Which solvable potential comes closest to an ion with a frozen exponential core?

In the continuum in three dimensions, H = −½∇² + V(r) in atomic units, with V(r) = −3/r − 2(1/r + 6)e^(−12r). With n radial nodes, bound the levels (n = 1, ℓ = 2), (n = 0, ℓ = 4), (n = 3, ℓ = 0) and (n = 2, ℓ = 3) by pointwise comparison with solvable potentials. Errors, in brackets, are relative to the binding energy.

Bounds are rounded outwards (lower ones down, upper ones up). Errors and the gap come from the printed numbers; errors marked "under" are worst cases, rounded up.

Let U be V plus the centrifugal term. If U − W ≥ c everywhere, min–max puts each level above c plus W's level, and U − W ≤ c puts it below. Each c is proved in interval arithmetic, for rounded parameters. Only some of the forms tried are listed. On each side the last is the best, leaving aside any that barely improves on a simpler one. Errors are measured from the middle of the node count's interval.

For n = 1, ℓ = 2, U = −3/r − 2(1/r + 6)e^(−12r) + 3/r², and a validated node count gives −0.2812621 < E < −0.2812620.
- The Kratzer form, W = ½[s(s − 1)/r² − b/r], has the level ½[−b²/(2n + 2s)²]. With s = 2.95 and b = 5.91: W = 2.87625/r² − 2.955/r and U − W ≥ −0.0041, tightest at r ≈ 5.5. Adding ½[−(5.91/7.9)²] ≈ −0.27983 gives E ≥ −0.2840 (0.97%).
- The oscillator form, W = ½[s(s − 1)/r² + b²r²], has the level ½[b(4n + 2s + 1)]. With s = 3 and b = 0.054: W = 3/r² + 0.001458r² and U − W ≤ −0.4457, tightest at r ≈ 10. Adding ½[0.054·11] ≈ 0.2970 gives E ≤ −0.148 (47%).
- Coulomb, with s = 3 and b = 6: W = 3/r² − 3/r and U − W ≤ 0, tightest at r = ∞. Adding ½[−(6/8)²] ≈ −0.2812500 gives E ≤ −0.281250 (0.0043%).
- From above, the search found no gain from moving s away from 3 in the Coulomb and oscillator forms.
The gap is 0.98%. This is how far the two best curves lie from U:
r | 1.5 | 3.5 | 7.2 | 9.5 | 12
probability inside r | 2% | 15% | 50% | 85% | 98%
Kratzer, below | 0.02910 | 0.00134 | 0.00024 | 0.00073 | 0.00121
Coulomb, above | 2×10⁻⁷ | under 10⁻¹² | under 10⁻¹² | under 10⁻¹² | under 10⁻¹²

For n = 0, ℓ = 4, U = −3/r − 2(1/r + 6)e^(−12r) + 10/r², and a validated node count gives −0.180000001 < E < −0.179999999.
- Kratzer, with s = 4.97 and b = 5.94: W = 9.86545/r² − 2.97/r and U − W ≥ −0.001673, tightest at r ≈ 9.0. Adding ½[−(5.94/9.94)²] ≈ −0.178554 gives E ≥ −0.18023 (0.13%).
- Oscillator, with s = 5 and b = 0.0528: W = 10/r² + 0.00139392r² and U − W ≤ −0.4391, tightest at r ≈ 10. Adding ½[0.0528·11] ≈ 0.2904 gives E ≤ −0.148 (18%).
- Coulomb, with s = 5 and b = 6: W = 10/r² − 3/r and U − W ≤ 0, tightest at r = ∞. Adding ½[−(6/10)²] ≈ −0.18000000000 gives E ≤ −0.1800000000 (under 6×10⁻⁷%).

For n = 3, ℓ = 0, U = −3/r − 2(1/r + 6)e^(−12r), and a validated node count gives −0.2994 < E < −0.2993.
- Kratzer, with s = 0.72 and b = 5.95: W = −0.1008/r² − 2.975/r and U − W ≥ −0.0016, tightest at r ≈ 0.12 and 8.1. Adding ½[−(5.95/7.44)²] ≈ −0.3198 gives E ≥ −0.322 (7.6%).
- Coulomb, with s = 1 and b = 6: W = −3/r and U − W ≤ 0, tightest at r = ∞. Adding ½[−(6/8)²] ≈ −0.2813 gives E ≤ −0.281 (6.1%).

For n = 2, ℓ = 3, U = −3/r − 2(1/r + 6)e^(−12r) + 6/r², and a validated node count gives −0.125000025 < E < −0.125000024.
- Kratzer, with s = 3.97 and b = 5.96: W = 5.89545/r² − 2.98/r and U − W ≥ −0.000957, tightest at r ≈ 10. Adding ½[−(5.96/11.94)²] ≈ −0.124582 gives E ≥ −0.12554 (0.43%).
- Oscillator, with s = 4 and b = 0.0144: W = 6/r² + 0.00010368r² and U − W ≤ −0.1846, tightest at r ≈ 24. Adding ½[0.0144·17] ≈ 0.1224 gives E ≤ −0.062 (50%).
- Coulomb, with s = 4 and b = 6: W = 6/r² − 3/r and U − W ≤ 0, tightest at r = ∞. Adding ½[−(6/12)²] ≈ −0.1250000000 gives E ≤ −0.125000000 (0.000020%).

By these comparisons, the step from (n = 3, ℓ = 0) up to (n = 1, ℓ = 2) is between −0.003 and 0.041, which leaves their order open.